Bounds on ground-state correlations in the infinite-U Hubbard model on the cross-linked ladder at n = 1/4

Spin-½ electrons move on an infinite one-dimensional lattice with sites A and B in each cell, and the operators c are projected so that no site is doubly occupied. Each cell's bonds, with the far end's cell offset in brackets, are of three types:
  α (legs): A–A(1), B–B(1), with t = −1
  β (rungs): A–B, with t = −0.7
  γ (diagonals): A–B(1), B–A(1), with t = 0.2
Each site has five bonds.

  H = −Σ_bonds t T_ij,

with T_ij = Σ_σ (c†_iσ c_jσ + h.c.) and n_i = n_i↑ + n_i↓. There are n = 1/4 electrons per site, or 1/2 per cell, and e is the ground-state energy per site. What can be proved about ⟨S(A0)·S(B1)⟩ and ⟨T(A0,B0)⟩, with S_i the spin at i, and about other local means, in any ground state averaged over the translations and point symmetries of H? Sites are named by position, so B1 is site B of cell 1.

Bounds and proved ranges are rounded outwards (lower ends down, upper ends up), and a tiny safety margin can shift even round values. Percentages and ratios come from the printed numbers.

Averaging also over spin rotations changes none of the means bounded here. The state's expectation values (moments) have the given density, and obey four more kinds of constraint. Minimizing and maximizing a mean over all symmetric moments that do so is a semidefinite program, whose dual certifies the range.

Positivity: ⟨O†O⟩ ≥ 0 for every O on one bond, and for all linear combinations of the following. Operators are taken from windows: those of radius 0 to 4, counted in bonds, around the site A0 hold 1, 6, 10, 14 and 18 sites. The largest supplies c_i. That of radius 1 supplies S_i; n_i; c†_i c_j; c_i c_j; ñ_i c_j; S_i c_j; S_i S_j; S_i c_l; ñ_i c_l. Here a pair i, j is a bond; l is two bonds from i; ñ_i = n_i − 2/3. Adjoints and all spin components are included. Positivity is also imposed for all O on the sites A0 B0 A1 B1 A2. These involve 608 moments and give e ≥ −0.6494.

Energy: a ground state lies below every trial state. Uncorrelated sites, filled at random, have energy 0. A Fermi sea with one fixed spin direction on each site (a net spin of 0.12 per site) gives e ≤ −0.5582. Matrix-product states of bond dimension 16, 40 and 100 give e ≤ −0.6220, −0.6249 and −0.6255. So the moments' energy is held below −0.6255.

Stationarity: ⟨[H, O]⟩ = 0 for every number-conserving O. A search among O of low degree gave six independent equations with no new moments, raising the bound to −0.6492.

Stability: the state is a ground state of H − μN for some chemical potential μ, so ⟨O†[H − μN, O]⟩ ≥ 0. This is imposed for linear combinations of one-site operators from the window of radius 1. Since μ is unknown, they have to conserve N. For Hermitian O it is the sum rule ⟨[O, [H, O]]⟩ ≥ 0:
  O = n(A0) gives −0.7⟨T(A0,B0)⟩ − 2⟨T(A0,A1)⟩ + 0.4⟨T(A0,B1)⟩ ≥ 0.

The table has the proved ranges as constraints are added, and then as some are weakened again.
constraints | ⟨S(A0)·S(B1)⟩ | ⟨T(A0,B0)⟩ | seconds
single bonds and energy | −0.1876 to 0.0626 | −0.501 to −0.072 | <0.1
positivity and energy | −0.0407 to 0.0002 | −0.496 to −0.327 | 7
+ stationarity | −0.0347 to −0.0009 | −0.488 to −0.357 | 6
+ stability | −0.0347 to −0.0009 | −0.488 to −0.357 | 7
all four, with the mean-field ceiling −0.5582 | −0.0519 to 0.0182 | −0.501 to −0.166 | 6
no energy ceiling | −0.1251 to 0.0626 | −0.501 to 0.162 | 5
no energy ceiling and no stability | −0.1251 to 0.0626 | −0.501 to 0.501 | 5
For ⟨S(A0)·S(B1)⟩, stationarity narrows the range by 17%. With no ceiling it is 5.6 times as wide. For ⟨T(A0,B0)⟩, stationarity narrows the range by 22%. With no ceiling it is 5.1 times as wide, and there stability cuts 34% of the range.

With all constraints, the proved ranges are these, beside uncertified values.
mean | bonds apart | proved range | best trial state | mean field
⟨T(A0,B0)⟩ | 1 | −0.488 to −0.357 | −0.431 | −0.448
⟨T(A0,A1)⟩ | 1 | −0.438 to −0.379 | −0.401 | −0.343
⟨T(A0,B1)⟩ | 1 | 0.311 to 0.401 | 0.369 | 0.292
⟨T(A0,B2)⟩ | 2 | −0.326 to −0.134 | −0.244 | −0.00004
⟨T(A0,A2)⟩ | 2 | 0.141 to 0.352 | 0.254 | 0.051
⟨S(A0)·S(B1)⟩ | 1 | −0.0347 to −0.0009 | −0.0244 | 0.0103
⟨S(A0)·S(B0)⟩ | 1 | −0.035 to 0.001 | −0.022 | 0.003
⟨S(A0)·S(A1)⟩ | 1 | −0.022 to 0.001 | −0.013 | 0.008
⟨S(A0)·S(B2)⟩ | 2 | −0.057 to 0.007 | −0.017 | 0.016
⟨S(A0)·S(A2)⟩ | 2 | −0.051 to 0.010 | −0.014 | 0.015
⟨n(A0) n(A1)⟩ | 1 | 0.015 to 0.040 | 0.030 | 0.033
⟨n(A0) n(B0)⟩ | 1 | 0.005 to 0.047 | 0.030 | 0.012
⟨n(A0) n(B1)⟩ | 1 | 0.025 to 0.058 | 0.044 | 0.041
⟨n(A0) n(A2)⟩ | 2 | 0.015 to 0.095 | 0.055 | 0.062
⟨n(A0) n(B2)⟩ | 2 | 0.021 to 0.101 | 0.058 | 0.063

The sign of the spin correlation is antiferromagnetic for ⟨S(A0)·S(B1)⟩, and left open for ⟨S(A0)·S(B0)⟩, ⟨S(A0)·S(A1)⟩, ⟨S(A0)·S(B2)⟩ and ⟨S(A0)·S(A2)⟩. The ranges exclude the mean-field value of 9 of these means. The energy itself is known to 3.8% of the 0.6255 gained over the uncorrelated sites: −0.6492 ≤ e ≤ −0.6255.